Testing the textbook uncertainty estimate for a Coulomb potential with a 1/r³ core in three dimensions

(a) A particle in three dimensions has H = −∇² + V with V = 4/r³ − 20/r (ħ²/2m = 1). E₀ is its lowest energy. The kinetic energy here is at least (9/4)/⟨r²⟩. Let C be the minimum over s > 0 of F = 9/(4s²) + V(s). Prove or refute the claim E₀ ≥ C.
(b) E₀ is its lowest energy with angular momentum ℓ = 2. The kinetic energy here is at least (49/4)/⟨r²⟩. Let C be the minimum over s > 0 of F = 49/(4s²) + V(s). The rest is as in (a).
(c) E₀ is its lowest energy with angular momentum ℓ = 3. The kinetic energy here is at least (81/4)/⟨r²⟩. Let C be the minimum over s > 0 of F = 81/(4s²) + V(s). The rest is as in (a).

Bounds, including those on C, are rounded outwards (lower ones down, upper ones up). Gaps and percentages come from the rounded numbers as printed.

(a) The ground state has no node, so work among radial states. Here ∇²ψ = ψ″ + 2ψ′/r, with weight r².

Jensen's inequality would settle it if V were convex in r², but −20/r is concave in it. Here F = −20/s + 9/(4s²) + 4/s³, and
  s³(F + 14) = 14s³ − 20s² + 9s/4 + 4 = 14s(s − 7/8)² + (9/2)(s − 271/288)² + 287/18432 ≥ 0
while F(7/8) = −160/7 + 144/49 + 2048/343 = −4784/343 < −13.947. So C is at most that, and at least −14.

For real W(r), integrating ‖ψ′ + Wψ‖² by parts gives H = A†A + U, with A = d/dr + W and U = V + div W − W², where div W = W′ + 2W/r (it is enough to treat ψ that vanish near r = 0). As A†A ≥ 0, E₀ ≥ inf U, and a number lies under U if the difference can be written with no negative term. With W = b + a/r, U = −b² + (−2ab + 2b − 20)/r + (a − a²)/r² + 4/r³, and inf U is largest near a = −2.57 and b = 3.54. For W = 7/2 − 5/(2r),
  div W = 7/r − 5/(2r²) and W² = 49/4 − 35/(2r) + 25/(4r²)
  U = −49/4 + 9/(2r) − 35/(4r²) + 4/r³
  r³(U + 63/5) = 7r³/20 + 9r²/2 − 35r/4 + 4 = (7/20)r(r − 1)² + (26/5)(r − 7/8)² + 3/160 ≥ 0
so E₀ ≥ −63/5 = −12.6. That exceeds C, so the claim is true here.

Upper bound. The mean energy of any trial state is at least E₀. Take ψ = φ = r^(7/2) e^(−17r/4), so that ψ′/φ = 7/(2r) − 17/4. Averaging over the normalized φ², ⟨rⁿ⁺¹⟩/⟨rⁿ⟩ = 2(n + 10)/17, so ⟨1/r³⟩ = 4913/4032, ⟨1/r²⟩ = 289/288 and ⟨1/r⟩ = 17/18. Then
  kinetic = ⟨289/16 − 119/(4r) + 49/(4r²)⟩ = 289/16 − 2023/72 + 14161/1152 = 289/128
  potential = ⟨−20/r + 4/r³⟩ = −170/9 + 4913/1008 = −4709/336
and E₀ ≤ 289/128 − 4709/336 = −31603/2688 < −11.757.

So −12.600 ≤ E₀ ≤ −11.757, a gap of 15% of the zero-point energy (5.44). Numerically (uncertified) E₀ ≈ −11.7737. On the same scale the lower bound misses it by 15%, and the upper by 0.31%. C ≈ −13.9580 lies below the numerical E₀ by 40% of that scale.

(b) Writing ψ = r²Yf(r), with Y a spherical harmonic, makes f a radial function in 7 dimensions, with ∇²f = f″ + 6f′/r and weight r⁶.

Jensen's inequality would settle it if V were convex in r², but −20/r is concave in it. Here F = −20/s + 49/(4s²) + 4/s³, and
  s³(F + 27/4) = 27s³/4 − 20s² + 49s/4 + 4 = (s − 8/5)²(27s/4 + 997/640) + (27/640)(s − 8/15)² ≥ 0
while F(3/2) = −40/3 + 49/9 + 32/27 = −181/27 < −6.703. So C is at most that, and at least −27/4 = −6.75.

Take f = φ = r^(3/2) e^(−3r), so that f′/φ = 3/(2r) − 3. Averaging over the normalized φ², ⟨rⁿ⁺¹⟩/⟨rⁿ⟩ = (n + 10)/6, so ⟨1/r³⟩ = 3/7, ⟨1/r²⟩ = 1/2 and ⟨1/r⟩ = 2/3. Then
  kinetic = ⟨9 − 9/r + 9/(4r²)⟩ = 9 − 6 + 9/8 = 33/8
  potential = ⟨−20/r + 4/r³⟩ = −40/3 + 12/7 = −244/21
and E₀ ≤ 33/8 − 244/21 = −1259/168 < −7.494. That is less than C, so the claim is false.

A valid lower bound. For real W(r), integrating ‖f′ + Wf‖² by parts gives H = A†A + U, with A = d/dr + W and U = V + div W − W², where div W = W′ + 6W/r (it is enough to treat f that vanish near r = 0). With W = b + a/r, U = −b² + (−2ab + 6b − 20)/r + (5a − a²)/r² + 4/r³, and inf U is largest near a = −1.04 and b = 2.78. For W = 11/4 − 1/r,
  div W = 33/(2r) − 5/r² and W² = 121/16 − 11/(2r) + 1/r²
  U = −121/16 + 2/r − 6/r² + 4/r³
  r³(U + 233/30) = 49r³/240 + 2r² − 6r + 4 = (r − 4/3)²(49r/240 + 49/90) + 2(r − 221/180)² + 31/1800 ≥ 0
so E₀ ≥ −233/30 > −7.767.

So −7.767 ≤ E₀ ≤ −7.494, a gap of 3.6% of the binding energy. Numerically (uncertified) E₀ ≈ −7.4992. On the same scale the lower bound misses it by 3.6%, and the upper by 0.069%. C ≈ −6.7383 lies above the numerical E₀ by 10% of that scale.

(c) Writing ψ = r³Yf(r), with Y a spherical harmonic, makes f a radial function in 9 dimensions, with ∇²f = f″ + 8f′/r and weight r⁸.

Jensen's inequality would settle it if V were convex in r², but −20/r is concave in it. Here F = −20/s + 81/(4s²) + 4/s³, and
  s³(F + 114/25) = 114s³/25 − 20s² + 81s/4 + 4 = (114/25)s(s − 9/4)² + (13/25)(s − 11/4)² + s/40 + 27/400 ≥ 0
while F(5/2) = −8 + 81/25 + 32/125 = −563/125 = −4.504. So C is at most that, and at least −114/25 = −4.56.

Take f = φ = r² e^(−3r), so that f′/φ = 2/r − 3. Averaging over the normalized φ², ⟨rⁿ⁺¹⟩/⟨rⁿ⟩ = (n + 13)/6, so ⟨1/r³⟩ = 9/55, ⟨1/r²⟩ = 3/11 and ⟨1/r⟩ = 1/2. Then
  kinetic = ⟨9 − 12/r + 4/r²⟩ = 9 − 6 + 12/11 = 45/11
  potential = ⟨−20/r + 4/r³⟩ = −10 + 36/55 = −514/55
and E₀ ≤ 45/11 − 514/55 = −289/55 < −5.254. That is less than C, so the claim is false.

A valid lower bound. For real W(r), integrating ‖f′ + Wf‖² by parts gives H = A†A + U, with A = d/dr + W and U = V + div W − W², where div W = W′ + 8W/r (it is enough to treat f that vanish near r = 0). With W = b + a/r, U = −b² + (−2ab + 8b − 20)/r + (7a − a²)/r² + 4/r³, and inf U is largest near a = −0.596 and b = 2.32. For W = 23/10 − 3/(5r),
  div W = 92/(5r) − 21/(5r²) and W² = 529/100 − 69/(25r) + 9/(25r²)
  U = −529/100 + 29/(25r) − 114/(25r²) + 4/r³
  r³(U + 43/8) = 17r³/200 + 29r²/25 − 114r/25 + 4 = (r − 5/3)²(17r/200 + 36/25) + r²/300 + 7r/1800 ≥ 0
so E₀ ≥ −43/8 = −5.375.

So −5.375 ≤ E₀ ≤ −5.254, a gap of 2.3% of the binding energy. Numerically (uncertified) E₀ ≈ −5.2793. On the same scale the lower bound misses it by 1.8%, and the upper by 0.48%. C ≈ −4.5391 lies above the numerical E₀ by 14% of that scale.